Casimir bounds for Fe₆Cu₃ as a 9-site fragment of the square lattice

Sites 1, 3, 4, 7, 8, 9 are Fe³⁺ (s = 5/2); sites 2, 5, 6 are Cu²⁺ (s = 1/2). H = Σ J Sᵢ·Sⱼ over 11 bonds (model values, cm⁻¹):
J = 60 on 1–2, 2–4
J = 40 on 3–5, 4–6, 6–7, 6–8
J = 20 on 1–3, 3–4, 7–9, 8–9
J = −20 on 5–6
Bound E₀, the lowest of its 373,248 energies, by splitting H into solvable pieces.

Bounds are rounded outwards (lower ones down, upper ones up). Gaps, the slack and its shares come from the printed numbers.

If H is a sum of pieces, E₀ is at least the sum of their lowest eigenvalues. S(A) sums the spins on the sites A, so S(A)² = Σ s(s+1) + 2Σ Sᵢ·Sⱼ. Two such spins of sizes a and b, coupled to c (written a ⊗ b → c), have S(A)·S(B) = [c(c+1) − a(a+1) − b(b+1)]/2. Images are under (7 8).

Minimizing each bond, E₀ ≥ −2×60×(1/2)×(5/2 + 1) − 4×20×(5/2)×(5/2 + 1) − 4×40×(1/2)×(5/2 + 1) − 20×(1/2)×(1/2) = −1195. That would need S₃·S(1,4,5) = −2×8.75 − 1.75 = −19.25, below its minimum −16.25.

A star is a site with some of its neighbours. A linear program shares the couplings among stars:
  20 S₃·S(1,4,5) ≥ −20×(5/2)×(11/2 + 1) = −325
  40 S₆·S(4,7,8) ≥ −40×(1/2)×(15/2 + 1) = −170
  60 S₂·S(1,4) ≥ −60×(1/2)×(5 + 1) = −180
  20 S₉·S(7,8) ≥ −20×(5/2)×(5 + 1) = −300
  20 S₃·S₅ ≥ −20×(1/2)×(5/2 + 1) = −35
  −20 S₅·S₆ ≥ −20×(1/2)×(1/2) = −5
Pairs in several pieces get their full J: 2×20 = 40 on 3–5. So E₀ ≥ −325 − 170 − 180 − 300 − 35 − 5 = −1015. Bicliques such as S(1,4)·S(2,3) gain nothing.

S(A)², S(B)² and S(A)·S(B) commute, so mixed pieces are solvable too, bonded or not:
  20 S(1,4)·S(3,5) + 20 S(3,5)² is least at 5 ⊗ 3 → 2: 20×(−18) + 20×12 = −120
  36.6 S₆·S(4,7,8) ≥ −36.6×(1/2)×(15/2 + 1) = −155.55
  60 S₂·S(1,4) ≥ −60×(1/2)×(5 + 1) = −180
  −20 S₅·S(4,6) + 1.7 S(4,6)² is least at 1/2 ⊗ 2 → 5/2: −20×1 + 1.7×6 = −9.8
  3.4 S₆·S(7,8) ≥ −3.4×(1/2)×(5 + 1) = −10.2
  20 S₉·S(7,8) ≥ −20×(5/2)×(5 + 1) = −300
  −20 S₁·S₅ ≥ −20×(5/2)×(1/2) = −25
Pairs in several pieces get their full J: 20 − 20 = 0 on 1–5, 4–5; 36.6 + 3.4 = 40 on 4–6, 6–7. Subtract the squares' s(s+1) terms, 21.7×8.75 + 21.7×0.75 = 206.15. So E₀ ≥ −120 − 155.55 − 180 − 9.8 − 10.2 − 300 − 25 − 206.15 = −1006.7.

Any state's mean energy bounds E₀ from above. A collinear state with 2, 3, 6, 9 down frustrates 5–6 and gives −4×125 − 2×75 − 4×50 + 5 = −845. In a coupled state Sᵢ acts as gᵢS(A) (projection theorem), with g = 1 at first. Joining A to B adds the energy K times the product S(A)·S(B), where K = Σ J gᵢgⱼ over the bonds between them:
  Align S(1,4) to 5: g = 1/2.
  Align S(7,8) to 5: g = 1/2.
  S(1,4) with S₂, 5 ⊗ 1/2 → 9/2: product (24.75 − 30 − 0.75)/2 = −3, K = 2×60×(1/2) = 60, energy −180; g scales by (30 − 3)/24.75 = 12/11 and −1/11.
  S(1,2,4) with S₅, 9/2 ⊗ 1/2 → 5: product (30 − 24.75 − 0.75)/2 = 2.25, K = 0, energy 0; g scales by (24.75 + 2.25)/30 = 9/10 and 1/10.
  S(7,8) with S₉, 5 ⊗ 5/2 → 5/2: product (8.75 − 30 − 8.75)/2 = −15, K = 2×20×(1/2) = 20, energy −300; g scales by (30 − 15)/8.75 = 12/7 and −5/7.
  S(1,2,4,5) with S₃, 5 ⊗ 5/2 → 5/2: product (8.75 − 30 − 8.75)/2 = −15, K = 2×20×(27/55) + 40×(1/10) = 260/11, energy −3900/11; g scales by (30 − 15)/8.75 = 12/7 and −5/7.
  S(1…5) with S(7,8,9), 5/2 ⊗ 5/2 → 5: product (30 − 8.75 − 8.75)/2 = 6.25, K = 0, energy 0; g scales by 1/2 and 1/2.
  S(1…5,7,8,9) with S₆, 5 ⊗ 1/2 → 9/2: product (24.75 − 30 − 0.75)/2 = −3, K = 40×(162/385) − 20×(3/35) + 2×40×(3/7) = 3804/77, energy −11412/77.
So E₀ ≤ −180 − 300 − 3900/11 − 11412/77 = −75672/77, with S = 9/2.

method | certified E₀ | relative gap to −994.34
11 bonds | ≥ −1195.00 | 20%
+ 25 stars | ≥ −1015.00 | 2.1%
+ 3 bicliques | ≥ −1015.00 | 2.1%
7 pieces as above | ≥ −1006.70 | 1.2%
best mixed pieces found (0.9 s) | ≥ −1005.74 | 1.1%
SDP, ⟨O†O⟩ ≥ 0 for O linear in the spins (29 moments, <0.1 s) | ≥ −1402.29 | 41%
SDP, O quadratic (408 moments, 0.2 s) | ≥ −994.97 | 0.063%
collinear | ≤ −845.00 | 15%
coupled | ≤ −982.75 | 1.2%
matrix-product state (39 multiplets kept, S = 9/2, 1 s) | ≤ −994.34 | 0

Uncertified ⟨Sᵢ·Sⱼ⟩, averaged over images, in the matrix-product state (coupled state in brackets): −1.51 (−1.50) on 1–2, −7.32 (−7.36) on 1–3, −1.49 (−1.50) on 2–4, −7.12 (−7.36) on 3–4, −1.65 (−1.50) on 3–5, −1.27 (−1.26) on 4–6, −0.16 (−0.26) on 5–6, −1.41 (−1.29) on 6–7, −7.48 (−7.50) on 7–9. The last split's slack, −994.34 + 1006.7 = 12.36, divides among its pieces by how far their means in that state (from unrounded correlations) exceed their minima:
piece | mean | minimum | share with images
36.6 S₆·S(4,7,8) | −149.77 | −155.55 | 47%
20 S(1,4)·S(3,5) + 20 S(3,5)² | −117.4 | −120 | 21%
−20 S₅·S(4,6) + 1.7 S(4,6)² | −8.5 | −9.8 | 11%
−20 S₁·S₅ | −24.03 | −25 | 8%
20 S₉·S(7,8) | −299.31 | −300 | 6%
3.4 S₆·S(7,8) | −9.59 | −10.2 | 5%
60 S₂·S(1,4) | −179.58 | −180 | 3%
Rounding makes the shares total 101%.